Casimir bounds for Mn₄ as a centred triangle

All 4 sites are Mn³⁺ (s = 2). H = Σ J Sᵢ·Sⱼ over 6 bonds (model values, cm⁻¹):
J = 20 on 2–3, 2–4, 3–4
J = 6 on 1–2, 1–3, 1–4
Bound E₀, the lowest of its 625 energies, by splitting H into solvable pieces.

Bounds are rounded outwards (lower ones down, upper ones up). Gaps come from the printed bounds.

If H is a sum of pieces, E₀ is at least the sum of their lowest eigenvalues. S(A) sums the spins on the sites A, so S(A)² = Σ s(s+1) + 2Σ Sᵢ·Sⱼ. Two such spins of sizes a and b, coupled to c (written a ⊗ b → c), have S(A)·S(B) = [c(c+1) − a(a+1) − b(b+1)]/2. Images are under the 6 symmetries generated by (3 4) and (2 3).

Minimizing each bond, E₀ ≥ −3×6×2×(2 + 1) − 3×20×2×(2 + 1) = −468. That would need S₁·S(2,3,4) = −3×6 = −18, below its minimum −14.

A star is a site with some of its neighbours. A linear program shares the couplings among stars:
  6 S₂·S(1,3,4) ≥ −6×2×(6 + 1) = −84; likewise S₃·S(1,2,4) and S₄·S(1,2,3)
  4 S₂·S(3,4) ≥ −4×2×(4 + 1) = −40; likewise S₃·S(2,4) and S₄·S(2,3)
Pairs in several pieces get their full J: 2×6 + 2×4 = 20 on 2–3 (and pairs equivalent by symmetry). So E₀ ≥ −3×84 − 3×40 = −372. No weights do better: ⟨Sᵢ·Sⱼ⟩ = −4 on 1–2, 1–3, 1–4; −5 on 2–3, 2–4, 3–4 obeys all such inequalities at this energy. But it makes S(1,2,3,4)² = 24 + 2×(−3×4 − 3×5) = −30, below its minimum 0.

Adding triangles and tetrahedra:
  3 S(1,2,3,4)² ≥ 0
  7 S(2,3,4)² ≥ 0
Pairs in several pieces get their full J: 14 + 6 = 20 on 2–3. Subtract the squares' s(s+1) terms, 33×6 = 198. So E₀ ≥ −198. Bicliques such as S(1,2)·S(3,4) gain nothing.

S(A)², S(B)² and S(A)·S(B) commute, so mixed pieces are solvable too, bonded or not:
  6 S₁·S(2,3,4) + 10 S(2,3,4)² is least at 2 ⊗ 0 → 2: 6×0 + 10×0 = 0
Subtract the squares' s(s+1) terms, 30×6 = 180. So E₀ ≥ −180.

Any state's mean energy bounds E₀ from above. A collinear state with 2, 3 down frustrates 1–4, 2–3 and gives −2×80 − 2×24 + 24 + 80 = −104. In a coupled state Sᵢ acts as gᵢS(A) (projection theorem), with g = 1 at first. Joining A to B adds the energy K times the product S(A)·S(B), where K = Σ J gᵢgⱼ over the bonds between them:
  S₃ with S₄, 2 ⊗ 2 → 2: product (6 − 6 − 6)/2 = −3, K = 20, energy −60; g scales by 1/2 and 1/2.
  S₂ with S(3,4), 2 ⊗ 2 → 0: product (0 − 6 − 6)/2 = −6, K = 2×20×(1/2) = 20, energy −120.
So E₀ ≤ −60 − 120 = −180, with S = 2 carried by S₁.

method | certified E₀ | relative gap to −180.00
6 bonds | ≥ −468.00 | 160%
+ 16 stars | ≥ −372.00 | 107%
+ 5 triangles and tetrahedra | ≥ −198.00 | 10%
+ 3 bicliques | ≥ −198.00 | 10%
1 piece as above | ≥ −180.00 | 0
SDP, ⟨O†O⟩ ≥ 0 for O linear in the spins (2 moments, <0.1 s) | ≥ −185.41 | 3.0%
SDP, O quadratic (8 moments, <0.1 s) | ≥ −181.61 | 0.89%
collinear | ≤ −104.00 | 42%
coupled | ≤ −180.00 | 0

The bounds meet: E₀ = −180 cm⁻¹ exactly, and the coupled state minimizes every piece of the last split at once.